An exciton on an ionized acceptor in a trap: a lower bound from the local energy, built term by term

Particles 1 and 2 move with masses 1 and 1 and charges −1 and 1, around a fixed particle 3 of charge −1. The distances of 1 and 2 from 3 are a and b, and from each other u. Throughout, ∇² stands for Σ∇ᵢ²/mᵢ and ∇f·∇g for Σ∇ᵢf·∇ᵢg/mᵢ, summed over the moving particles. Harmonic traps of frequencies 2 and 0.6 pull 1 and 2 towards 3. E is the ground-state energy. In units with ħ = 1, in which the Coulomb energy of unit charges at unit distance is 1,
  H = −∇²/2 + V, with V = 1/a − 1/b − 1/u + 2a² + 9b²/50.
A large variational calculation gives E ≈ 3.25518 (computed). The task is to prove a lower bound without a basis set.

The configurations are |a − b| ≤ u ≤ a + b. The cosines of the triangle's angles at 1, 2 and 3 are c₁ = (a² + u² − b²)/(2au), c₂ = (b² + u² − a²)/(2bu) and c = (a² + b² − u²)/(2ab). The lowest state is unique and has no nodes, so it is a function of a, b and u. With Δ = ∇²,
  |∇a|² = 1, |∇b|² = 1, |∇u|² = 2, ∇a·∇b = 0, ∇a·∇u = c₁, ∇b·∇u = c₂, Δa = 2/a, Δb = 2/b, Δu = 4/u.

The local energy of φ = exp(−S) is
  W = Hφ/φ = V + ΔS/2 − |∇S|²/2.
For any state ψ of this form, integration by parts gives ⟨ψ|H − W|ψ⟩ = ∫|∇ψ − ψ∇φ/φ|²/2 ≥ 0, so E ≥ inf W (Barta's inequality). Here S must be finite inside the region. It may have cusps, but no kink across a surface, which would add a delta function to W. W is concave in the coefficients of S, so optimizing them is a convex problem with one constraint for each configuration, and only a few constraints are active. Adding a multiple of f to S changes W at the rate Δf/2 − ∇S·∇f. It can raise the best bound by at most its coefficient times the sum of these rates, weighted by the active constraints' Lagrange multipliers. Limits are for ε → 0⁺. Where W diverges, the constraint is that its leading coefficient is not negative, and the rates are those of that coefficient. The rates use the printed coefficients. Multipliers and optimized values are only computed. The multipliers add up to 1, apart from those where W diverges, and negligible ones are left out. “Proved” means that W ≥ the bound, with its denominators cleared, was verified rigorously for all configurations by Bernstein subdivision. Proved bounds are rounded down, and the gaps and their percentages come from the bounds and E as printed.

Start with S = αa + βb + γu + δa² + ηb², for which
  W = (α + 1)/a + (β − 1)/b + (2γ − 1)/u − γ² + 3δ + 3η + 2a² + 9b²/50 − (α + 2δa)²/2 − (β + 2ηb)²/2 − γc₁(α + 2δa) − γc₂(β + 2ηb).
With η = 0.1, δ = 1, γ = 0.5, β = 1 and α = −0.7, E ≥ 2.7 is proved, which leaves a gap of 0.56 to the computed E.
At the optimum, the active constraints are:
  (1) a = 0.77, b = 0.9, u = 1.67 (in line on opposite sides of 3): multiplier 1
  (2) a = 1, b = 1 + ε, u = ε (particles 1 and 2 together): εW → 2γ − 1, multiplier 0.89
  (3) a = 1 + ε, b = ε, u = 1 (particle 2 at 3, in line on the same side of 3): εW → β − 1, multiplier 0.56
  (4) a = 1/ε + 1, b = 1, u = 1/ε (particle 1 far away, in line on the same side of 3): ε²W → 2 − 2δ², multiplier 0.25

Each new term comes from a scan of simple ones, with constants sized from the variational wave function. Every candidate in turn is added, with all the coefficients roughly optimized, and one is picked by how much of the gap it closes, with a penalty for a long Δf. The other candidates shown are sampled afterwards, favouring those that gain, but leaving out any that beat it or nearly tie. Pairs of the candidates shown are tried too, though some may be skipped. A pair is kept only if it looks clearly better than those tried that include the term picked and have no tiny coefficient. The search also tries dropping a term that it added earlier, or changing any constant in it. These tries are reported only when they are adopted.

Round 1. About 190 candidates are tried for a term ζf, including these:
  f = b²/(5 + a + u), Δf = 6/(5 + a + u) − 2b²/(a(5 + a + u)²) − 4b²/(u(5 + a + u)²) − 4bc₂/(5 + a + u)² + 2b²(3 + 2c₁)/(5 + a + u)³.
  f = u²/(a + b), Δf = 12/(a + b) − 2u²/(a(a + b)²) − 2u²/(b(a + b)²) − 4u(c₁ + c₂)/(a + b)² + 4u²/(a + b)³.
  f = u²/(3 + u), Δf = 12/(3 + u) − 12u/(3 + u)² + 4u²/(3 + u)³.
  f = (a − b)/(0.5 + u), Δf = 2/(a(0.5 + u)) − 2/(b(0.5 + u)) − 4(a − b)/(u(0.5 + u)²) + 2(c₂ − c₁)/(0.5 + u)² + 4(a − b)/(0.5 + u)³.
With all the coefficients optimized again:
  f | rates at (1), (2), (3), (4) | weighted sum | best ζ | bound
  b²/(5 + a + u) | 0.0014, −0.056, 0, 0 | −0.048 | no gain (meaning under about 1% of what is left to gain)
  u²/(a + b) | −3.0, 0, −1, 0 | −3.6 | −0.16 | 3.00
  u²/(3 + u) | −0.89, 0, 0, 0 | −0.89 | −0.45 | 3.06
  (a − b)/(0.5 + u) | 0.17, 0, −0.67, 0 | −0.21 | no gain
Keep u²/(3 + u), so that S = αa + βb + γu + δa² + ηb² + ζu²/(3 + u).
With ζ = −0.45, η = 0.21, δ = 1, γ = 0.52, β = 1.01 and α = −0.47, E ≥ 3.054 is proved, which leaves a gap of 0.20.
At the optimum, the active constraints are:
  (1) a = 0.77, b = 1.05, u = 0.86 (54° apart as seen from 3): multiplier 0.34
  (2) a = 0.81, b = 1.08, u = 1.81 (146° apart as seen from 3): multiplier 0.31
  (3) a = 0.8, b = 0.24, u = 1.04 (in line on opposite sides of 3): multiplier 0.22
  (4) a = 0.62, b = 0.97, u = 0.35 (in line on the same side of 3): multiplier 0.1
  (5) a = 2.08, b = 1.89, u = 0.19 (in line on the same side of 3): multiplier 0.03
  (6) a = 1/ε + 1, b = 1, u = 1/ε (particle 1 far away, in line on the same side of 3): ε²W → 2 − 2δ², multiplier 0.18

Round 2. About 180 candidates are tried for a term κf, including these:
  f = a²/(0.5 + b + u)², Δf = 6/(0.5 + b + u)² − 4a²/(b(0.5 + b + u)³) − 8a²/(u(0.5 + b + u)³) − 8ac₁/(0.5 + b + u)³ + 6a²(3 + 2c₂)/(0.5 + b + u)⁴.
  f = ln(1 + (b − u)²), Δf = 4(b − u)/(b(1 + (b − u)²)) − 8(b − u)/(u(1 + (b − u)²)) + 2(3 − 2c₂)/(1 + (b − u)²) + 4(2c₂ − 3)(b − u)²/(1 + (b − u)²)².
  f = (b − u)/(0.5 + b + u), Δf = 2/(b(0.5 + b + u)) − 4/(u(0.5 + b + u)) − 2(b − u)/(b(0.5 + b + u)²) − 4(b − u)/(u(0.5 + b + u)²) + 2/(0.5 + b + u)² + 2(3 + 2c₂)(b − u)/(0.5 + b + u)³.
  f = ln(1 + a), Δf = 2/(a(1 + a)) − 1/(1 + a)².
  f = ln(3 + a²), Δf = 6/(3 + a²) − 4a²/(3 + a²)².
With all the coefficients optimized again:
  f | rates at (1), (2), (3), (4), (5), (6) | weighted sum | best κ | bound
  a²/(0.5 + b + u)² | 0.43, 0.15, 0.20, 1.3, −5.8, 0 | 0.19 | no gain
  ln(1 + (b − u)²) | 1.0, −0.85, −3.5, −4.2, −8.1, 0 | −1.4 | −0.0056 | 3.064
  (b − u)/(0.5 + b + u) | −0.252, 0.154, 2.13, −2.58, −4.81, 0 | 0.028 | no gain
  ln(1 + a) | −0.064, −0.23, −0.26, 0.60, −1.2, 0 | −0.13 | −1.5 | 3.122
  ln(3 + a²) | 0.26, 0.11, 0.091, 0.70, −2.1, 0 | 0.15 | 0.76 | 3.118
Keep ln(1 + a), so that S = αa + βb + γu + δa² + ηb² + ζu²/(3 + u) + κ ln(1 + a).
With κ = −1.5, ζ = −0.5, η = 0.21, δ = 0.86, γ = 0.55, β = 1.003 and α = 0.57, E ≥ 3.119 is proved, which leaves a gap of 0.14.
At the optimum, the active constraints are:
  (1) a = 0.98, b = 1.1, u = 1.5 (92° apart as seen from 3): multiplier 0.51
  (2) a = 0.42, b = 0.89, u = 0.47 (in line on the same side of 3): multiplier 0.25
  (3) a = 0.95, b = 0.2, u = 1.15 (in line on opposite sides of 3): multiplier 0.17
  (4) a = 1.7, b = 1.42, u = 0.28 (in line on the same side of 3): multiplier 0.07

Round 3. About 180 candidates are tried for a term νf, including these:
  f = abu/(10 + a + b + u)².
  f = b²/(a + u), Δf = 6/(a + u) − 2b²/(a(a + u)²) − 4b²/(u(a + u)²) − 4bc₂/(a + u)² + 2b²(3 + 2c₁)/(a + u)³.
  f = a²/(10 + a + b + u), Δf = 6/(10 + a + b + u) − 2a²/(b(10 + a + b + u)²) − 4a²/(u(10 + a + b + u)²) − 2a(3 + 2c₁)/(10 + a + b + u)² + 4a²(2 + c₁ + c₂)/(10 + a + b + u)³.
  f = u(a − b)/(0.5 + a + b).
With all the coefficients optimized again:
  f | rates at (1), (2), (3), (4) | weighted sum | best ν | bound
  abu/(10 + a + b + u)² | −0.014, 0.0073, 0.027, 0.051 | 0.0028 | no gain
  b²/(a + u) | 0.20, −6.2, 1.1, 0.86 | −1.2 | −0.041 | 3.149
  a²/(10 + a + b + u) | −0.0229, 0.263, −0.0560, −0.700 | −0.0044 | no gain
  u(a − b)/(0.5 + a + b) | 0.057, −0.80, −4.7, 0.77 | −0.92 | −0.021 | 3.128
Keep b²/(a + u), so that S = αa + βb + γu + δa² + ηb² + ζu²/(3 + u) + κ ln(1 + a) + νb²/(a + u).
With ν = −0.04, κ = −1.5, ζ = −0.45, η = 0.217, δ = 0.866, γ = 0.52, β = 1.007 and α = 0.503, E ≥ 3.146 is proved, which leaves a gap of 0.11.

So far, S = 0.503a + 1.007b + 0.52u + 0.866a² + 0.217b² − 0.45u²/(3 + u) − 1.5 ln(1 + a) − 0.04b²/(a + u)
gives E ≥ 3.146. The gap is 20% of the first one. Optimized, all the terms give 3.149, and leaving out one that was added earlier would give:
  without u²/(3 + u): 2.78
  without ln(1 + a): 3.063

The search went further. Those steps are left out, as each gained little or was not proved, but they did lead to a better bound. The best one proved is E ≥ 3.155, which leaves a gap of 0.10, and comes from
  S = 0.17a + 1.001b + 0.63u + 0.91a² + 0.2b² − 0.47u²/(3 + u) − 1.2 ln(1 + a) − 0.03b²/(a + u) − 0.4(u − a)/(3 + b).